Frustration among seven commuting Pauli strings on three qubits

Each site has a spin ½ with Pauli matrices X, Y, Z, and a string is a product of these. Using the relations among its commuting terms, find the lowest eigenvalue E₀ of
  (a) H = −4Z₁X₂ + 4Z₁Z₃ − 5X₂Z₃ − 3X₁Z₂X₃ − 4Y₁Y₂X₃ + 5X₁Y₂Y₃ − 4Y₁Z₂Y₃
  (b) H = −3Z₁Z₂ − 3Z₁X₃ + Z₂X₃ − 3X₁X₂Z₃ − 3Y₁Y₂Z₃ − 3X₁Y₂Y₃ + 3Y₁X₂Y₃
  (c) H = −2Z₁Z₂ − 3Z₁Y₃ − Z₂Y₃ − 3Y₁Y₂Z₃ + 2X₁X₂Z₃ + 3X₁Y₂X₃ − Y₁X₂X₃

(a) Give each string the sign that H favours: g₁ = Z₁X₂, g₂ = −Z₁Z₃, g₃ = X₂Z₃, g₄ = X₁Z₂X₃, g₅ = Y₁Y₂X₃, g₆ = −X₁Y₂Y₃, g₇ = Y₁Z₂Y₃. With the projectors uₖ = (1 − gₖ)/2,
  H = −29 + 8u₁ + 8u₂ + 10u₃ + 6u₄ + 8u₅ + 10u₆ + 8u₇.

Where a product is −1, at least one factor is −1. Among the frustrated products are
  g₁g₂g₃ = (−X₂Z₃)(X₂Z₃) = −1, so u₁ + u₂ + u₃ ≥ 1
  g₃g₅g₇ = (−Y₁Z₂Y₃)(Y₁Z₂Y₃) = −1, so u₃ + u₅ + u₇ ≥ 1
With weights 8 and 2 they add up to 8u₁ + 8u₂ + 10u₃ + 2u₅ + 2u₇ ≥ 10. No coefficient exceeds H's, so E₀ ≥ −29 + 10 = −19.

The strings g₁, g₂ and g₄ are independent, so some state has g₁ = g₂ = g₄ = 1. In it
  g₃ = −g₁g₂ = −1
  g₅ = g₁g₄ = 1
  g₆ = g₁g₂g₄ = 1
  g₇ = g₂g₄ = 1
It pays for g₃, and has energy −29 + 10 = −19. The bounds meet, so E₀ = −19.

(b) Let g₁ = Z₁Z₂, g₂ = Z₁X₃, g₃ = −Z₂X₃, g₄ = X₁X₂Z₃, g₅ = Y₁Y₂Z₃, g₆ = X₁Y₂Y₃, g₇ = −Y₁X₂Y₃. Then
  H = −19 + 6u₁ + 6u₂ + 2u₃ + 6u₄ + 6u₅ + 6u₆ + 6u₇.

Among the frustrated products are
  g₁g₂g₃ = (Z₂X₃)(−Z₂X₃) = −1, so u₁ + u₂ + u₃ ≥ 1
  g₁g₄g₅ = (−Y₁Y₂Z₃)(Y₁Y₂Z₃) = −1, so u₁ + u₄ + u₅ ≥ 1
  g₁g₆g₇ = (Y₁X₂Y₃)(−Y₁X₂Y₃) = −1, so u₁ + u₆ + u₇ ≥ 1
  g₂g₄g₇ = (Y₁X₂Y₃)(−Y₁X₂Y₃) = −1, so u₂ + u₄ + u₇ ≥ 1
  g₂g₅g₆ = (−X₁Y₂Y₃)(X₁Y₂Y₃) = −1, so u₂ + u₅ + u₆ ≥ 1
  g₃g₄g₆ = (−X₁Y₂Y₃)(X₁Y₂Y₃) = −1, so u₃ + u₄ + u₆ ≥ 1
  g₃g₅g₇ = (Y₁X₂Y₃)(−Y₁X₂Y₃) = −1, so u₃ + u₅ + u₇ ≥ 1
With weights 2/3, 8/3, 8/3, 8/3, 8/3, 2/3 and 2/3 they add up to 6u₁ + 6u₂ + 2u₃ + 6u₄ + 6u₅ + 6u₆ + 6u₇ ≥ 38/3, so E₀ ≥ −19 + 38/3 = −19/3.

The strings g₁, g₂ and g₄ are independent, so some state has g₁ = g₂ = g₄ = 1. In it
  g₃ = −g₁g₂ = −1
  g₅ = −g₁g₄ = −1
  g₆ = g₁g₂g₄ = 1
  g₇ = −g₂g₄ = −1
It pays for g₃, g₅ and g₇, and has energy −19 + 2 + 6 + 6 = −5. Every level is −19 plus an even integer, which lifts the lower bound to −5. The bounds meet, so E₀ = −5.

(c) Let g₁ = Z₁Z₂, g₂ = Z₁Y₃, g₃ = Z₂Y₃, g₄ = Y₁Y₂Z₃, g₅ = −X₁X₂Z₃, g₆ = −X₁Y₂X₃, g₇ = Y₁X₂X₃. Then
  H = −15 + 4u₁ + 6u₂ + 2u₃ + 6u₄ + 4u₅ + 6u₆ + 2u₇.

Among the frustrated products are
  g₁g₆g₇ = (−Y₁X₂X₃)(Y₁X₂X₃) = −1, so u₁ + u₆ + u₇ ≥ 1
  g₂g₄g₆ = (X₁Y₂X₃)(−X₁Y₂X₃) = −1, so u₂ + u₄ + u₆ ≥ 1
  g₃g₅g₆ = (X₁Y₂X₃)(−X₁Y₂X₃) = −1, so u₃ + u₅ + u₆ ≥ 1
With weights 2, 2 and 2 they add up to 2u₁ + 2u₂ + 2u₃ + 2u₄ + 2u₅ + 6u₆ + 2u₇ ≥ 6, so E₀ ≥ −15 + 6 = −9.

The strings g₁, g₂ and g₄ are independent, so some state has g₁ = g₂ = g₄ = 1. In it
  g₃ = g₁g₂ = 1
  g₅ = g₁g₄ = 1
  g₆ = −g₂g₄ = −1
  g₇ = g₁g₂g₄ = 1
It pays for g₆, and has energy −15 + 6 = −9. The bounds meet, so E₀ = −9.